An electron in a layer with image forces and an electric field: Temple and Lehmann bounds

In effective atomic units, H = −½ d²/dz² + 0.25/z − z acts in the 1D continuum region 0 < z < 2, with ψ = 0 on both walls. The 1/z term is the repulsion from an image charge. The electric force is 1, towards the right wall. Enclose E, the lowest level.

Bounds, including intermediate ones, are rounded outwards (lower ones down, upper ones up). Gaps and percentages come from the printed numbers.

If E < ρ ≤ E₂, the second level, then (H − E)(H − ρ) ≥ 0. That gives Temple's E ≥ ⟨H⟩ − variance/(ρ − ⟨H⟩) whenever ⟨H⟩ < ρ. Since 0.25/z − z ≥ −1.875, and the second level without it is at least 4.934, E₂ ≥ 3.059. Rounding down, take ρ = 3.

Put z = 2x and write ψ = f(x). On 0 < x < 1,
  Hf = [−x f″ + (1 − 16x²)f]/(8x).
The measure is dx, and f needs f(0) = 0 and f(1) = 0. The first three basis functions are
  f₁ = x − x²,  Hf₁ = 3/8 − (1/8)x − 2x² + 2x³
  f₂ = x² − x³,  Hf₂ = −1/4 + (7/8)x − (1/8)x² − 2x³ + 2x⁴
  f₃ = x³ − x⁴,  Hf₃ = −(3/4)x + (13/8)x² − (1/8)x³ − 2x⁴ + 2x⁵
i, j | ⟨fᵢ, fⱼ⟩ | ⟨fᵢ, Hfⱼ⟩ | ⟨Hfᵢ, Hfⱼ⟩
1, 1 | 1/30 | 3/160 | 83/2240
1, 2 | 1/60 | 1/168 | −137/26880
2, 2 | 1/105 | 23/3360 | 169/5760
1, 3 | 1/105 | 3/1120 | 11/2880
2, 3 | 1/168 | 29/5040 | 2747/80640
3, 3 | 1/252 | 17/2880 | 1079/22176

Alone, f₁ has ⟨H⟩ = 9/16 ≈ 0.5625 and variance 0.7952. Subtracting 0.7952/2.438 ≈ 0.3262 gives E ≥ 0.236.
The 2×2 secular equation 448ε² − 2352ε + 1049 = 0 has roots 0.49214 and 4.7579 (rounded up), so E ≤ 0.49214. Lehmann's vector, which maximizes the Temple bound, is near
  f = f₁ + f₂ = x − x³,
  Hf = 1/8 + (3/4)x − (17/8)x² + 2x⁴,
with ⟨H⟩ = 63/128 ≈ 0.492 and variance 0.4954. Subtracting 0.4954/2.508 ≈ 0.198 gives E ≥ 0.294.
The 3×3 secular equation 1536ε³ − 26976ε² + 101632ε − 42375 = 0 has roots 0.47529, 4.6774 and 12.410 (rounded up), so E ≤ 0.47529. Lehmann's vector is near
  f = 2f₁ + 4f₂ − 3f₃ = 2x + 2x² − 7x³ + 3x⁴,
  Hf = −1/4 + (11/2)x − (75/8)x² − (29/8)x³ + 14x⁴ − 6x⁵,
with ⟨H⟩ = 1093/2224 ≈ 0.49146 and variance 0.092730. Subtracting 0.092730/2.5085 ≈ 0.03697 gives E ≥ 0.4544.

More polynomials close the gap, which is given relative to Δ = E₂ − E ≈ 3.86:
functions | Ritz upper | Temple with Ritz's vector | Lehmann lower | gap/Δ | seconds
1 | 0.57 | 0.23 | 0.23 | 0.088 | 0.001
2 | 0.50 | 0.29 | 0.30 | 0.052 | 0.002
3 | 0.476 | 0.418 | 0.454 | 0.0057 | 0.003
4 | 0.47170 | 0.47120 | 0.47147 | 6.0e-5 | 0.004
6 | 0.4716897 | 0.4716701 | 0.4716813 | 2.2e-6 | 0.006
8 | 0.471689354 | 0.471689302 | 0.471689334 | 5.2e-9 | 0.01

The lower bound that each floor gives, with three functions (the last is min Hψ/ψ for a polynomial with one node):
floor | ρ | Lehmann
potential's minimum | 3.059 | 0.4558
local energy | 4.33 | 0.4708
At ρ = 3, raising the lower bound from 0.454 to 0.471689334 closes 80% of the 3-function gap.

Local-energy bounds on the same level as the outer wall moves:
outer wall's z | lower | upper
1.4 | 2.2248 | 2.2249
1.8 | 0.9111 | 0.9112
2 | 0.4716 | 0.4717
2.6 | −0.4781 | −0.4780
The level crosses zero between z = 2 and 2.6.